# A lower bound from local energies: the π electrons of the molecule C=COOC with its C2–O3 bond stretched to 3.05 Å

The molecule C₃H₆O₂ (SMILES C=COOC, with its heavy atoms numbered from the left), with its C2–O3 bond stretched from 1.35 to 3.05 Å. Bond lengths in Å: C1–C2 1.32. We keep 6 electrons in 4 atom-centred combinations of RHF/6-31G orbitals, and freeze the other 34. They are 1 = p(C1), 2 = p(C2), 3 = p(O3), 4 = p(O4). Only the Coulomb integrals (pp|qq) are kept, and the mean field of the others is included in h.

H = Σ h_pq E_pq + ½ Σ (pq|rs) (E_pq E_rs − δ_qr E_ps), where E_pq = a†_p↑ a_q↑ + a†_p↓ a_q↓. It is defined by these rounded integrals, in units of 10 millihartree, with h_pq = h_qp and (pq|rs) = (qp|rs) = (rs|pq). Any others are zero.
h11 = −127, h22 = −144, h33 = −218, h44 = −216, h12 = −15, h34 = −9
(11|11) = 62, (11|22) = 33, (11|33) = 13, (11|44) = 12, (22|22) = 62, (22|33) = 17, (22|44) = 13, (33|33) = 79, (33|44) = 33, (44|44) = 79

Proved bounds are rounded outwards, and the gaps between them come from the printed numbers. Means, estimates and other approximate numbers below are rounded one at a time, so a list of them can miss its exact total in the last digit, and one that shows as zero may just be small. The bounds and gains that are used to compare choices come from unrounded coefficients, so a proof with rounded ones can differ from them. Choices that are combined are tuned again together, so their gains do not simply add.

The aim is to bound the lowest energy E with three up and three down electrons from below, using only a guess at the sizes of the ground state's amplitudes.

## A trial state

For an upper bound use a Gutzwiller state ψ. Start from the determinant with these molecular orbitals, given as unnormalized combinations of orbitals 1 to 4:
two electrons in each of (0, 0, 0, 1), (0, 0, 1, 0) and (4, 5, 0, 0)
Expand it in occupations of the original orbitals, and multiply each term by g_p for every doubly occupied p, with g = (0.6, 0.6, 1, 1).
Let z1 be the number of electrons in orbital 1 minus one, m1 its up electrons minus its down electrons, and so on. Summing exactly over the determinants of ψ gives, after rounding,
⟨z⟩ ≈ (−0.12, 0.12, 1.00, 1.00)
⟨z²⟩ ≈ (0.28, 0.28, 1.00, 1.00)
The off-diagonal elements of h contribute −26.424 to its energy and the rest of H −698.599, both rounded up, so E ≤ −725.02.

## One square for each pair of determinants

Choose any positive number u_I for each determinant I. If H connects I and J by the element t, take the vector v = u_J |I⟩ ± u_I |J⟩, with the sign of t. The nonnegative operator |t| v v†/(u_I u_J) has that same element, and has |t| u_J/u_I and |t| u_I/u_J on its diagonal. Subtracting one of these for every such pair leaves a diagonal operator, with the values
e_I = H_II − Σ_J |H_IJ| u_J/u_I, summed over J ≠ I.
So E is at least the lowest of these local energies, which is Barta's inequality. The off-diagonal elements of H are the h_pq, for an electron that moves between p and q. Measure the local energies from −706, the lowest H_II, and write a determinant by what each orbital holds.

Taking every u = 1 gives Gershgorin's bound.

The lowest local energies are those of these determinants, and of any with the same sum:
|↑↓22⟩: 0 − 2·15 = −30
|0222⟩: 22 − 2·15 = −8
|2022⟩: 36 − 2·15 = 6
So E ≥ −706 − 30 = −736. The mean local energy, weighted by u², is about 40.25.
That mean is the energy of u itself when the signs are ignored, so no choice of u can give a bound above it.

## Improving the guess

Raising u for a determinant raises its own local energy and lowers its neighbours'. So u should grow where the local energy is lowest. Take u to be a product of factors g^f, like a Jastrow factor, where each f is a simple function of the occupations. These are the families to try:
- each orbital's charge: z1, z2, z3, z4
- Gutzwiller factors: z1², z2², z3², z4²
- spins across the strong hops: m1 m2, m3 m4
- charges across the strong hops: z1 z2, z3 z4
- both ends of a strong hop charged: z1² z2², z3² z4²
- other pairs of charges: z1 z3, z1 z4, z2 z3, z2 z4
A family is promising if it accounts for much of the variation in the local energy. So each round shows the share of its variance, weighted by u², that a least-squares fit gains from the family. But the bound depends only on the lowest local energies, so a family helps only if it tells those determinants from their neighbours. The last column is the lowest local energy with that family added, when all the g are tuned to make it highest (computed, not proved). We take the best by that column, for up to four rounds. After each choice we tune the g with a preference for values near 1, round them, and then adjust them in steps of 0.01 to raise the bound. That preference, as well as the rounding, can leave the bound below the value in the table.

## Round 1

| family | share of the variance | lowest local energy |
| --- | --- | --- |
| each orbital's charge | 84% | −30.0 |
| Gutzwiller factors | 51% | −21.0 |
| spins across the strong hops | 37% | −21.0 |
| charges across the strong hops | 77% | −21.0 |
| both ends of a strong hop charged | 52% | −21.0 |
| other pairs of charges | 11% | −30.0 |

Take Gutzwiller factors. Tuning, rounding and adjusting the g gives
u = 0.83^(z1²) · 0.84^(z2²)

The lowest local energies are those of these determinants, and of any with the same sum, where the ratios are shown rounded:
|↑↓22⟩: 0 − 30·0.6972 ≈ −20.92
|0222⟩: 22 − 30·1.4343 ≈ −21.03
|2022⟩: 36 − 30·1.4343 ≈ −7.03
So E ≥ −706 − 21.03 = −727.03. The mean local energy, weighted by u², is about 30.81.

## Round 2

| family | share of the variance | lowest local energy |
| --- | --- | --- |
| each orbital's charge | 48% | −19.1 |
| spins across the strong hops | 3% | −21.0 |
| charges across the strong hops | 51% | −21.0 |
| both ends of a strong hop charged | 3% | −21.0 |
| other pairs of charges | 4% | −19.1 |

Take each orbital's charge. Tuning, rounding and adjusting the g gives
u = 0.8^(z1²) · 0.79^(z2²) · 0.93^(z1) · 1.08^(z2)

The lowest local energies are those of these determinants, and of any with the same sum, where the ratios are shown rounded:
|↑↓22⟩: 0 − 15·0.7339 − 15·0.5442 ≈ −19.17
|0222⟩: 22 − 30·1.3625 ≈ −18.88
|2022⟩: 36 − 30·1.83748 ≈ −19.12
So E ≥ −706 − 19.18 = −725.18. The mean local energy, weighted by u², is about 28.01.

## Round 3

| family | share of the variance | lowest local energy |
| --- | --- | --- |
| spins across the strong hops | 4% | −19.1 |
| charges across the strong hops | 4% | −19.1 |
| both ends of a strong hop charged | 4% | −19.1 |
| other pairs of charges | 4% | −19.1 |

None of these beats the previous table's best by more than 2 millihartree, so stop.

## Where the slack is

The bound is about 0.16 below the upper bound. In ψ the squares account for 0.09 of that, and local energies above the lowest for 0.07. A perfect u would give about −725.11 (computed, not proved), which is the lowest energy if every off-diagonal element of H is made negative. That is E itself, to these digits, so the fermions' signs cost nothing here.

## Result

So −725.18 ≤ E ≤ −725.02 is proved for this Hamiltonian. The window is 0.16 wide (about 1.6 millihartree). Diagonalizing in floating point gives E ≈ −725.11, which isn't part of the proof.

# The same method for the π and unpaired electrons of the triplet [N]=C[NH] with its N1–C bond stretched to 2.10 Å

The triplet CH₂N₂ (SMILES [N]=C[NH], with its heavy atoms numbered from the left), with its N1–C bond stretched from 1.27 to 2.10 Å. It lies in the xy plane. Bond lengths in Å: C–N3 1.30. We keep 4 electrons in 4 atom-centred combinations of ROHF/cc-pVDZ orbitals of the triplet, and freeze the other 18. They are 1 = pz(C), 2 = pz(N3), 3 = p(N1), 4 = pz(N1). Only the Coulomb integrals (pp|qq) and the larger exchange integrals (pq|pq) are kept, and the mean field of the others is included in h. Off-diagonal elements of h that are smaller than 20 millihartree are dropped.

H = Σ h_pq E_pq + ½ Σ (pq|rs) (E_pq E_rs − δ_qr E_ps), where E_pq = a†_p↑ a_q↑ + a†_p↓ a_q↓. It is defined by these rounded integrals, in units of 10 millihartree, with h_pq = h_qp and (pq|rs) = (qp|rs) = (rs|pq). Any others are zero.
h11 = −122, h22 = −123, h33 = −153, h44 = −153, h12 = −15, h14 = −4
(11|11) = 61, (11|22) = 35, (11|33) = 23, (11|44) = 24, (22|22) = 71, (22|33) = 17, (22|44) = 17, (33|33) = 70, (33|44) = 63, (44|44) = 71
(34|34) = 4

The aim is to bound the lowest energy E with three up and one down electron from below, using only a guess at the sizes of the ground state's amplitudes.

## A trial state

For an upper bound use a Gutzwiller state ψ. Start from the determinant with these molecular orbitals, given as unnormalized combinations of orbitals 1 to 4:
two electrons in (11, 20, 0, 1)
one up electron in each of (0, 0, 1, 0) and (1, −2, 0, 20)
Expand it in occupations of the original orbitals, and multiply each term by g_p for every doubly occupied p, with g = (0.9, 0.4, 1, 0.65).
Summing exactly over the determinants of ψ gives, after rounding,
⟨z⟩ ≈ (−0.10, 0.11, 0.00, 0.00)
⟨z²⟩ ≈ (0.28, 0.28, 0.00, 0.01)
The off-diagonal elements of h contribute −27.00 to its energy and the rest of H −367.98, both rounded up, so E ≤ −394.98.

## One square for each pair of determinants

The off-diagonal elements of H are the h_pq, for an electron that moves between p and q, and the exchange integrals (pq|pq), for two opposite spins that change places or a pair that moves. Measure the local energies from −376, the lowest H_II, and write a determinant by what each orbital holds.

Taking every u = 1 gives Gershgorin's bound.

The lowest local energies are those of these determinants, and of any with the same sum:
|↓↑↑↑⟩: 0 − 2·15 − 2·4 = −38
|↑↓↑↑⟩: 0 − 2·15 = −30
|02↑↑⟩: 22 − 2·15 − 4 = −12
So E ≥ −376 − 38 = −414. The mean local energy, weighted by u², is about 10.81.

## Improving the guess

Take u to be a product of factors g^f, like a Jastrow factor, where each f is a simple function of the occupations. These are the families to try:
- each orbital's charge: z1, z2, z3, z4
- Gutzwiller factors: z1², z2², z3², z4²
- each orbital's spin: m1, m2, m3, m4
- spins across the strong hops: m1 m2
- charges across the strong hops: z1 z2
- both ends of a strong hop charged: z1² z2²
- other pairs of charges: z1 z3, z1 z4, z2 z3, z3 z4
- other coupled spins: m1 m4, m3 m4
The last column is the lowest local energy with that family added, when all the g are tuned to make it highest (computed, not proved).

## Round 1

| family | share of the variance | lowest local energy |
| --- | --- | --- |
| each orbital's charge | 4% | −38.0 |
| Gutzwiller factors | 58% | −22.0 |
| each orbital's spin | 12% | −30.9 |
| spins across the strong hops | 4% | −25.9 |
| charges across the strong hops | 5% | −28.3 |
| both ends of a strong hop charged | 5% | −28.3 |
| other pairs of charges | 40% | −32.6 |
| other coupled spins | 24% | −31.0 |

Take Gutzwiller factors. Tuning, rounding and adjusting the g gives
u = 0.91^(z1²) · 0.76^(z2²) · 0.19^(z4²)

The lowest local energies are those of these determinants, and of any with the same sum, where the ratios are shown rounded:
|↓↑↑↑⟩: 0 − 30·0.6916 − 8·0.1729 ≈ −22.13
|02↑↑⟩: 22 − 30·1.4459 − 4·0.2088 ≈ −22.21
|0↑↑2⟩: 38 − 8·5.784 − 15·0.835 ≈ −20.80
So E ≥ −376 − 22.22 = −398.22. The mean local energy, weighted by u², is about 4.67.

## Round 2

| family | share of the variance | lowest local energy |
| --- | --- | --- |
| each orbital's charge | 4% | −19.7 |
| each orbital's spin | 10% | −21.4 |
| spins across the strong hops | 9% | −21.9 |
| charges across the strong hops | 3% | −21.9 |
| both ends of a strong hop charged | 3% | −21.9 |
| other pairs of charges | 4% | −21.9 |
| other coupled spins | 11% | −21.3 |

Take each orbital's charge. Tuning, rounding and adjusting the g gives
u = 0.85^(z1²) · 0.72^(z2²) · 0.19^(z4²) · 0.92^(z1) · 1.1^(z2) · 0.97^(z4)

The lowest local energies are those of these determinants, and of any with the same sum, where the ratios are shown rounded:
|↓↑↑↑⟩: 0 − 15·0.7317 − 15·0.5119 − 4·0.1703 − 4·0.1532 ≈ −19.95
|02↑↑⟩: 22 − 30·1.3666 − 4·0.2120 ≈ −19.85
|0↑↑2⟩: 38 − 8·5.87 − 15·0.71 ≈ −19.61
So E ≥ −376 − 19.95 = −395.95. The mean local energy, weighted by u², is about 3.61.

## Round 3

| family | share of the variance | lowest local energy |
| --- | --- | --- |
| each orbital's spin | 9% | −19.2 |
| spins across the strong hops | 8% | −19.7 |
| charges across the strong hops | 4% | −19.6 |
| both ends of a strong hop charged | 4% | −19.6 |
| other pairs of charges | 4% | −19.6 |
| other coupled spins | 10% | −19.0 |

Take other coupled spins. Tuning, rounding and adjusting the g gives
u = 0.77^(z1²) · 0.8^(z2²) · 0.36^(z4²) · 0.92^(z1) · 1.1^(z2) · 0.99^(z4) · 0.98^(m1 m4) · 2.85^(m3 m4)

The lowest local energies are those of these determinants, and of any with the same sum, where the ratios are shown rounded:
|↓↑↑↑⟩: 0 − 15·0.72179 − 15·0.50490 − 4·0.10257 − 4·0.08858 ≈ −19.16
|02↑↑⟩: 22 − 15·1.385 − 15·1.331 − 4·0.152 ≈ −19.35
|2↑↑0⟩: 50 − 4·11.2895 − 15·1.2422 − 4·1.3899 ≈ −19.35
So E ≥ −376 − 19.36 = −395.36. The mean local energy, weighted by u², is about −13.65.

## Round 4

| family | share of the variance | lowest local energy |
| --- | --- | --- |
| each orbital's spin | 4% | −19.0 |
| spins across the strong hops | 4% | −19.0 |
| charges across the strong hops | 4% | −19.0 |
| both ends of a strong hop charged | 4% | −19.0 |
| other pairs of charges | 4% | −19.0 |

None of these beats the previous table's best by more than 2 millihartree, so stop.

## Where the slack is

The bound is about 0.38 below the upper bound. In ψ the squares account for 0.11 of that, and local energies above the lowest for 0.27. A perfect u would give about −395.03 (computed, not proved), which is the lowest energy if every off-diagonal element of H is made negative. That is E itself, to these digits, so the fermions' signs cost nothing here.

## Result

So −395.36 ≤ E ≤ −394.98 is proved for this Hamiltonian. The window is 0.38 wide (about 3.8 millihartree). Diagonalizing in floating point gives E ≈ −395.03, which isn't part of the proof.